Casimir bounds for spins 2 on a 12-site fragment of the honeycomb lattice

All 12 sites have spin s = 2. H = Σ J Sᵢ·Sⱼ over 12 bonds:
J = 2 on 4–8, 5–9, 7–8, 8–11, 9–10, 9–12
J = 1 on 1–3, 2–6, 3–7, 4–5, 6–10, 11–12
Bound E₀, the lowest of its 2.4×10⁸ energies, by splitting H into solvable pieces.

Bounds, including those in the coupled state's steps, are rounded outwards (lower ones down, upper ones up). Gaps, the slack and its shares come from the printed numbers.

If H is a sum of pieces, E₀ is at least the sum of their lowest eigenvalues. S(A) sums the spins on the sites A, so S(A)² = Σ s(s+1) + 2Σ Sᵢ·Sⱼ. Two such spins of sizes a and b, coupled to c (written a ⊗ b → c), have S(A)·S(B) = [c(c+1) − a(a+1) − b(b+1)]/2. Images are under the 4 symmetries generated by (1 2)(3 6)(4 5)(7 10)(8 9)(11 12) and (4 11)(5 12).

Minimizing each bond, E₀ ≥ −6×2×(2 + 1) − 6×2×2×(2 + 1) = −108. That would need S₈·S(4,7,11) = −3×6 = −18, below its minimum −14.

A star is a site with some of its neighbours. A linear program shares the couplings among stars:
  2 S₈·S(4,7,11) ≥ −2×2×(6 + 1) = −28; likewise S₉·S(5,10,12)
  S₃·S(1,7) ≥ −2×(4 + 1) = −10; likewise S₆·S(2,10)
  S₄·S₅ ≥ −2×(2 + 1) = −6; likewise S₁₁·S₁₂
So E₀ ≥ −2×28 − 2×10 − 2×6 = −88.

Any state's mean energy bounds E₀ from above. A collinear state with 2, 3, 5, 8, 10, 12 down satisfies every bond and gives −6×8 − 6×4 = −72. In a coupled state Sᵢ acts as gᵢS(A) (projection theorem), with g = 1 at first. Joining A to B adds the energy K times the product S(A)·S(B), where K = Σ J gᵢgⱼ over the bonds between them:
  Align S(4,7,11) to 6: g = 1/3.
  Align S(5,10,12) to 6: g = 1/3.
  S(5,10,12) with S₉, 6 ⊗ 2 → 4: product (20 − 42 − 6)/2 = −14, K = 3×2×(1/3) = 2, energy −28; g scales by (42 − 14)/20 = 7/5 and −2/5.
  S₂ with S(5,9,10,12), 2 ⊗ 4 → 6: product (42 − 6 − 20)/2 = 8, K = 0, energy 0; g scales by (6 + 8)/42 = 1/3 and 2/3.
  S(2,5,9,10,12) with S₆, 6 ⊗ 2 → 4: product (20 − 42 − 6)/2 = −14, K = 1×(1/3) + 1×(14/45) = 29/45, energy −406/45; g scales by (42 − 14)/20 = 7/5 and −2/5.
  S(2,5,6,9,10,12) with S₃, 4 ⊗ 2 → 6: product (42 − 20 − 6)/2 = 8, K = 0, energy 0; g scales by (20 + 8)/42 = 2/3 and 1/3.
  S₁ with S(2,3,5,6,9,10,12), 2 ⊗ 6 → 4: product (20 − 6 − 42)/2 = −14, K = 1×(1/3) = 1/3, energy −14/3; g scales by (6 − 14)/20 = −2/5 and 7/5.
  S(4,7,11) with S₈, 6 ⊗ 2 → 4: product (20 − 42 − 6)/2 = −14, K = 3×2×(1/3) = 2, energy −28; g scales by (42 − 14)/20 = 7/5 and −2/5.
  S(1,2,3,5,6,9,10,12) with S(4,7,8,11), 4 ⊗ 4 → 0: product (0 − 20 − 20)/2 = −20, K = 1×(7/15)×(7/15) + 2×1×(1372/3375)×(7/15) > 0.597195, energy < −11.9439.
So E₀ ≤ −2×28 − 406/45 − 14/3 − 11.9439 < −81.632, with S = 0.

method | certified E₀ | relative gap to −83.982
12 bonds | ≥ −108.000 | 29%
+ 16 stars | ≥ −88.000 | 4.8%
+ mixtures of S(A)², S(B)², S(A)·S(B) on pairs, ≤ 6 connected sites, stars or bicliques (<0.1 s) | ≥ −88.000 | 4.8%
SDP, ⟨O†O⟩ ≥ 0 for O linear in the spins (27 moments, <0.1 s) | ≥ −108.001 | 29%
SDP, O quadratic (726 moments, 0.7 s) | ≥ −84.178 | 0.23%
collinear | ≤ −72.000 | 14%
coupled | ≤ −81.632 | 2.8%
matrix-product state (80 multiplets kept, S = 0, 1 s) | ≤ −83.982 | 0

Uncertified ⟨Sᵢ·Sⱼ⟩, averaged over images, in the matrix-product state (coupled state in brackets): −5.24 (−4.67) on 1–3, −4.48 (−4.36) on 3–7, −4.72 (−3.79) on 4–5, −4.59 (−4.67) on 4–8, −4.59 (−4.67) on 7–8. The last split's slack, −83.982 + 88 = 4.018, divides among its pieces by how far their means in that state (from unrounded correlations) exceed their minima:
piece | mean | minimum | share with images
S₄·S₅ | −4.72 | −6 | 64%
2 S₈·S(4,7,11) | −27.55 | −28 | 22%
S₃·S(1,7) | −9.72 | −10 | 14%